Handy–Bessis bounds for the double well 0.25x¹² + x⁸ − 4x⁶

A particle on the whole line has H = ½p² + V, with V = 0.25x¹² + x⁸ − 4x⁶ and ħ = m = 1. V has local minima of −5.66 at x ≈ ±1.25; a local maximum of 0 at x = 0. Bound the lowest level, E₀.

Bounds, including derived ones, are rounded outwards (lower ones down, upper ones up). Widths come from the printed numbers.

The lowest state has no node, so μₜ = ∫xᵗψ dx are the moments of a positive measure. For a test function h, (H − E)h = R with
  R = −0.5h″ + (0.25x¹² + x⁸ − 4x⁶ − E)h.
At E = E₀, ∫Rψ dx = 0. Taking h = xᵗ for even t gives
  0.25μₜ₊₁₂ + μₜ₊₈ − 4μₜ₊₆ − Eμₜ − 0.5t(t − 1)μₜ₋₂ = 0
With μ₀ = 1, in terms of E, μ₂, μ₄, μ₆, μ₈ and μ₁₀,
  μ₁₂ = 4E + 16μ₆ − 4μ₈
  μ₁₄ = 4 + 4Eμ₂ + 16μ₈ − 4μ₁₀
  μ₁₆ = −16E + 24μ₂ + 4Eμ₄ − 64μ₆ + 16μ₈ + 16μ₁₀
  μ₁₈ = −16 + 64E − 16Eμ₂ + 60μ₄ + 256μ₆ + 4Eμ₆ − 128μ₈ + 16μ₁₀
  μ₂₀ = 64 + 64E − 96μ₂ + 64Eμ₂ − 16Eμ₄ + 368μ₆ + 192μ₈ + 4Eμ₈ − 128μ₁₀

Their Hankel matrix must be positive. For instance,
  μ₈μ₁₂ − μ₁₀² = 4Eμ₈ − μ₁₀² + 16μ₆μ₈ − 4μ₈² ≥ 0
  μ₁₀μ₁₄ − μ₁₂² = −16E² + 4μ₁₀ − 128Eμ₆ + 32Eμ₈ − 4μ₁₀² + 4Eμ₁₀μ₂ + 16μ₁₀μ₈ − 256μ₆² + 128μ₆μ₈ − 16μ₈² ≥ 0
Where that fails, some h has R > 0, which the integral above forbids at E₀. At E = −1.7,
  h = x⁸ − 5x⁶ + 5x⁴ + 2.5x² + 3.5
  h″ = 56x⁶ − 150x⁴ + 60x² + 5
  R = 0.25x²⁰ − 1.25x¹⁸ + 2.25x¹⁶ − 8.375x¹⁴ + 25.875x¹² − 17.5x¹⁰ − 4.8x⁸ − 50.5x⁶ + 83.5x⁴ − 25.75x² + 3.45
R is positive, with minimum 0.71 at x ≈ ±1.22. As h > 0 too, the local energy E + R/h exceeds E, and E₀ > −1.7 (Barta).
At E = 1,
  h = x⁶ − 20x⁴ + 150x² − 230
  h″ = 30x⁴ − 240x² + 300
  R = 0.25x¹⁸ − 5x¹⁶ + 38.5x¹⁴ − 81.5x¹² + 230x¹⁰ − 830x⁸ + 919x⁶ + 5x⁴ − 30x² + 80
R is positive, with minimum 31 at x ≈ ±1.42. Here h changes sign at x ≈ ±1.42. Kept only where h < 0, so that hR < 0, the test function is a trial state of energy below E, so E₀ < 1.
The table has the best bounds found as more moments are used, each with an exactly checked h. Diagonalization guides the search for E. The interval's width is relative to the first excitation energy, E₁ − E₀ ≈ 0.440.

moments up to | largest parity block | E₀ | width | seconds
x¹² | 4 | ≥ −5.69 | — | 0.04
x¹⁴ | 4 | ≥ −5.69 | — | 0.04
x¹⁶ | 5 | ≥ −5.52 | — | 0.04
x²⁰ | 6 | [−1.40, 0.50] | 4.3 | 0.06
x²⁴ | 7 | [−1.36, −0.40] | 2.2 | 0.06
x²⁸ | 8 | [−0.68, −0.41] | 0.61 | 0.08
x³² | 9 | [−0.67, −0.596] | 0.17 | 0.1
x⁴⁰ | 11 | [−0.6150, −0.6113] | 0.0084 | 0.1

Any positive factor may multiply both the measure and the test function, which changes the recursion. With moments up to x³², and factors scaled to the diagonalized state's size:

factor | E₀ | width
exp(−0.14x²) | [−0.653, −0.591] | 0.14
exp(−0.3x²) | [−0.644, −0.582] | 0.14
exp(−x²) | [−0.628, −0.55] | 0.18
exp(−0.06x⁴) | [−0.639, −0.592] | 0.11
exp(−0.15x⁴) | [−0.626, −0.586] | 0.091
exp(−0.4x⁴) | [−0.624, −0.605] | 0.043

With the factor exp(−0.4x⁴),
  R = −0.5h″ + 1.6x³h′ + (0.25x¹² + x⁸ − 5.28x⁶ + 2.4x² − E)h
  0.25μₜ₊₁₂ + μₜ₊₈ − 5.28μₜ₊₆ + 0.8(2t + 3)μₜ₊₂ − Eμₜ − 0.5t(t − 1)μₜ₋₂ = 0
At E = −0.2,
  h = x⁸ − 2x⁶ − 0.3x⁴ − x² − 2.8
  h′ = 8x⁷ − 12x⁵ − 1.2x³ − 2x
  h″ = 56x⁶ − 60x⁴ − 3.6x² − 2
  R = 0.25x²⁰ − 0.5x¹⁸ + 0.925x¹⁶ − 7.53x¹⁴ + 9.56x¹² + 15.784x¹⁰ − 21.32x⁸ − 16.256x⁶ + 24.34x⁴ − 5.12x² + 0.44
R is positive, with minimum 0.14 at x ≈ ±0.351. Here h changes sign at x ≈ ±1.57, so E₀ < −0.2.

moments up to | E₀ with this factor | width | seconds
x¹² | ≥ −7.57 | — | 0.03
x¹⁴ | [−3.38, 0.86] | 9.6 | 0.04
x¹⁶ | [−1.90, 0.85] | 6.3 | 0.04
x²⁰ | [−1.85, −0.34] | 3.4 | 0.05
x²⁴ | [−0.72, −0.35] | 0.84 | 0.06
x²⁸ | [−0.654, −0.576] | 0.18 | 0.07
x³² | [−0.624, −0.605] | 0.043 | 0.1
x⁴⁰ | [−0.6130, −0.61219] | 0.0018 | 0.1

Let E* be the lowest level for odd states. With test functions x exp(−0.4x⁴) h,
  R = −0.5h″ + (1.6x³ − x⁻¹)h′ + (0.25x¹² + x⁸ − 5.28x⁶ + 4x² − E)h
  0.25μₜ₊₁₂ + μₜ₊₈ − 5.28μₜ₊₆ + 0.8(2t + 5)μₜ₊₂ − Eμₜ − 0.5t(t + 1)μₜ₋₂ = 0
  μ₁₂ = 4E − 16μ₂ + 21.12μ₆ − 4μ₈
  μ₁₄ = 12 + 4Eμ₂ − 28.8μ₄ + 21.12μ₈ − 4μ₁₀
  μ₁₆ = −16E + 104μ₂ + 4Eμ₄ − 126.08μ₆ + 16μ₈ + 21.12μ₁₀
At E = −0.7,
  h = x¹⁰ − 7x⁸ + 13x⁶ − 4x⁴ + 2x² + 12.4
  h′ = 10x⁹ − 56x⁷ + 78x⁵ − 16x³ + 4x
  h″ = 90x⁸ − 392x⁶ + 390x⁴ − 48x² + 4
  R = 0.25x²² − 1.75x²⁰ + 4.25x¹⁸ − 13.28x¹⁶ + 50.46x¹⁴ − 49.54x¹² − 93.78x¹⁰ + 118.74x⁸ + 154.028x⁶ − 261.4x⁴ + 91x² + 2.68
R is positive, with minimum 0.67 at x ≈ ±0.912. Also h > 0, so E* > −0.7.
At E = 0.4,
  h = x⁸ − 5x⁴ + x² − 10
  h′ = 8x⁷ − 20x³ + 2x
  h″ = 56x⁶ − 60x² + 2
  R = 0.25x²⁰ − 0.25x¹⁶ − 5.03x¹⁴ − 7.5x¹² + 44.2x¹⁰ − 15.68x⁸ − 35.2x⁶ + 9.2x⁴ + 9.6x² + 1
R is positive, with minimum 0.58 at x ≈ ±0.993. Here h changes sign at x ≈ ±1.58, so E* < 0.4.
Moments up to x⁴⁰ put E* in [−0.17295, −0.17226], and E* − E₀ in [0.43924, 0.44074].